Euler–Rayleigh sums for a confined well in five dimensions

(a) A particle in five dimensions is kept in r < 1, with ψ = 0 at r = 1. It has H = p² − λv, with ħ = 1 and v = 1 + r. Enclose the coupling λ₁ above which it has a negative level with angular momentum ℓ = 1. Also bound the next such coupling λ₂ with the same symmetry.
(b) As in (a), with v = 1 + 3r.

Bounds are rounded outwards (lower ones down, upper ones up). Gaps and percentages come from the rounded numbers as printed.

(a) Writing ψ = rYf(r), with Y a spherical harmonic, makes f a radial function in 7 dimensions, with ∇²f = f″ + 6f′/r and weight r⁶. The wall sets f(1) = 0. The regular solution of −∇²f = λvf is Σ(−λ)ᵏfₖ, with f₀ = 1, and each rⁿ in vfₖ puts rⁿ⁺²/((n + 2)(n + 7)) into fₖ₊₁. With cₖ = fₖ(1), Σ(−λ)ᵏcₖ is entire of order ½ and equals Π(1 − λ/λⱼ). Newton's identities give sₖ = Σλⱼ⁻ᵏ, and sₖ^(−1/k) < λ₁ < sₖ₋₁/sₖ.

Order 1:
  f₁ = r²/14 + r³/24
  c₁ = 1/14 + 1/24 = 19/168
  s₁ = c₁ = 19/168
so λ₁ ≥ 8.8.

Order 2:
  f₂ = r⁴/504 + 19r⁵/8400 + r⁶/1584
  c₂ = 1/504 + 19/8400 + 1/1584 = 169/34650
  s₂ = c₁s₁ − 2c₂ = 361/28224 − 169/17325 = 23563/7761600
so λ₁ ≥ 18.1 and λ₁ ≤ 37.3.

Order 3:
  f₃ = r⁶/33264 + 107r⁷/2116800 + 401r⁸/14414400 + r⁹/199584
  c₃ = 1/33264 + 107/2116800 + 401/14414400 + 1/199584 = 12877/113513400
  s₃ = c₁s₂ − c₂s₁ + 3c₃ = 447697/1303948800 − 3211/5821200 + 12877/37837800 = 9949/75339264
so λ₁ ≥ 19.63 and λ₁ ≤ 22.99.

So 19.63 ≤ λ₁ ≤ 22.99, a gap of 17% of λ₁ itself. Numerically (uncertified) λ₁ ≈ 20.069. On the same scale the lower bounds 8.80, 18.10 and 19.63 miss it by 56%, 9.8% and 2.2%, and the upper bounds 37.30 and 22.99 by 86% and 15%.

Removing the first term from s₂, which works best, gives λ₂ ≥ (23563/7761600 − 1/22.99²)^(−1/2) ≥ 29.5, against about 52.5 (uncertified).

(b) Order 1:
  f₁ = r²/14 + r³/8
  c₁ = 1/14 + 1/8 = 11/56
  s₁ = c₁ = 11/56
so λ₁ ≥ 5.09.

Order 2:
  f₂ = r⁴/504 + 19r⁵/2800 + r⁶/176
  c₂ = 1/504 + 19/2800 + 1/176 = 2003/138600
  s₂ = c₁s₁ − 2c₂ = 121/3136 − 2003/69300 = 75139/7761600
so λ₁ ≥ 10.16 and λ₁ ≤ 20.3.

Order 3:
  f₃ = r⁶/33264 + 107r⁷/705600 + 401r⁸/1601600 + r⁹/7392
  c₃ = 1/33264 + 107/705600 + 401/1601600 + 1/7392 = 85871/151351200
  s₃ = c₁s₂ − c₂s₁ + 3c₃ = 75139/39513600 − 2003/705600 + 85871/50450400 = 864481/1130088960
so λ₁ ≥ 10.93 and λ₁ ≤ 12.66.

So 10.93 ≤ λ₁ ≤ 12.66, a gap of 16% of λ₁ itself. Numerically (uncertified) λ₁ ≈ 11.147. On the same scale the lower bounds 5.09, 10.16 and 10.93 miss it by 54%, 8.9% and 1.9%, and the upper bounds 20.30 and 12.66 by 82% and 14%.

Removing the first term from s₂, which works best, gives λ₂ ≥ (75139/7761600 − 1/12.66²)^(−1/2) ≥ 17, against about 30.3 (uncertified).